The equation of state of the Kondo lattice model on the kagome lattice

Spin-½ electrons move on an infinite two-dimensional lattice with sites A, B and C in each cell. Each site i also has a localized spin ½, labelled i′. Each cell's bonds, with the far end's cell offset in brackets, are A–B, A–C, B–C, B–A(1,0), C–A(0,1), B–C(1,−1). Each site has four bonds.

  H = −Σ_bonds t T_ij + Σ_sites J_K S_i·S_i′,

with T_ij = Σ_σ (c†_iσ c_jσ + h.c.), n_i = n_i↑ + n_i↓ and S_i the spin at i. Here t = 1 and J_K = −2. Let e(n) be the ground-state energy per site at n electrons per site. What do bounds on it prove about the chemical potential, the charge gap at n = 1 and phase separation?

Bounds are rounded outwards (lower ones down, upper ones up), the lines' intercepts down and trial values Φ up; a tiny safety margin can shift even round values. Percentages come from the printed numbers.

Lower bounds come from Anderson's argument. In a symmetry-averaged state equivalent terms have equal means, so one cell of H − μ Σ n_i has the same mean as any cluster operator h with the same total coefficient for each type of term. That mean is at least the lowest level of h over all particle numbers. All sites are equivalent. The coefficients are optimized on the sites A00 B00 C00, and then on A01 B01 C01 C10 A11, there with T_ij and S_i·S_j allowed on further pairs, in 3 s a point. Sites are named by position, so B10 is site B of cell (1,0). Upper bounds are from mean-field states or strips in matrix-product states of bond dimension up to 64. The gap between the two is given relative to the energy that the upper bound gains over uncorrelated sites, filled at random so as to minimize just the on-site terms.

At n = 1, with sites numbered from 1 as listed, the coefficients on three sites, at μ = 1.54, round to
  h = −6(T_12 + T_13 + T_23)/3 − 6(S_1·S_1′ + S_2·S_2′ + S_3·S_3′)/3 − 4.62(n_1 + n_2 + n_3)/3.
With 0, 1, 2, … electrons the lowest levels are about 0.00, −6.04, −11.258, −11.262, −11.16, −10.20, −9.24. The proved minimum gives e ≥ [−11.2617 + 1.54 × 3]/3 ≥ −2.214.

The table's other lower bounds, including all those on 5 sites, come from separate certificates that are not shown. Unless stated otherwise, what follows uses the better lower bound in each row. Each certificate holds at every density, as a line of slope μ below e(n).
n | lower bound, 3 sites | lower bound, 5 sites | upper bound | uncorrelated sites | gap | the better bound's line
1/3 | −1.501 | −1.398 | −1.099 | −0.167 | 32% | −0.156 − 3.728n
2/3 | −2.726 | −1.991 | −1.765 | −0.333 | 16% | −1.447 − 0.817n
1 | −2.214 | −2.115 | −1.788 | −0.500 | 25% | −3.46 + 1.345n
4/3 | −1.667 | −1.560 | −1.432 | −0.333 | 12% | −3.922 + 1.771n
5/3 | −0.834 | −0.834 | −0.833 | −0.167 | 0.15% | −5.001 + 2.5n
Exactly, e(0) = 0 and e(2) = 0.

Since e is convex, its slopes on either side of n lie between those of any chords to a lower and a higher density. The best chords give:
  n = 1/3: μ ≥ (−1.398 − 0)/(1/3) ≥ −4.20 and μ ≤ (−1.765 + 1.398)/(1/3) ≤ −1.10
  n = 2/3: μ ≥ (−1.991 + 1.099)/(1/3) ≥ −2.68 and μ ≤ (−1.788 + 1.991)/(1/3) ≤ 0.61
  n = 1: μ ≥ (−2.115 + 1.765)/(1/3) ≥ −1.05 and μ ≤ (−0.833 + 2.115)/(2/3) ≤ 1.93
  n = 4/3: μ ≥ (−1.560 + 1.788)/(1/3) ≥ 0.68 and μ ≤ (−0.833 + 1.560)/(1/3) ≤ 2.19
  n = 5/3: μ ≥ (−0.834 + 1.432)/(1/3) ≥ 1.79 and μ ≤ (0 + 0.834)/(1/3) ≤ 2.51
The charge gap at n = 1, the jump of the slope, is at most 1.93 + 1.05 = 2.98. Chords cannot show that it is positive.

If two densities coexist, e is linear between them. That rules out these pairs, and any that enclose them:
  0 and 2/3: mixed with weights 1/2 and 1/2, they have energy at least −0.996, but e(1/3) ≤ −1.099;
  1/3 and 1: mixed with weights 1/2 and 1/2, they have energy at least −1.757, but e(2/3) ≤ −1.765;
  2/3 and 4/3: mixed with weights 1/2 and 1/2, they have energy at least −1.776, but e(1) ≤ −1.788;
  4/3 and 2: mixed with weights 1/2 and 1/2, they have energy at least −0.780, but e(5/3) ≤ −0.833.

At a given μ the density minimizes e − μn. A line a + sn and a trial value Φ of e − μn then require a + (s − μ)n ≤ Φ.
  At μ = −2.5 the state with n = 1/3 reaches −0.265, so n ≥ (−0.265 + 0.156)/(−3.728 + 2.5) ≥ 0.08 and n ≤ (−0.265 + 1.447)/(−0.817 + 2.5) ≤ 0.71.
  At μ = −1 the state with n = 2/3 reaches −1.098, so n ≥ (−1.098 + 0.156)/(−3.728 + 1) ≥ 0.34 and n ≤ (−1.098 + 3.460)/(1.345 + 1) ≤ 1.01.
  At μ = 0 the state with n = 1 reaches −1.788, so n ≥ (−1.788 + 0.156)/(−3.728) ≥ 0.43 and n ≤ (−1.788 + 3.922)/1.771 ≤ 1.21.
  At μ = 1.5 the state with n = 4/3 reaches −3.432, so n ≥ (−3.432 + 1.447)/(−0.817 − 1.5) ≥ 0.85 and n ≤ (−3.432 + 5.001)/(2.5 − 1.5) ≤ 1.57.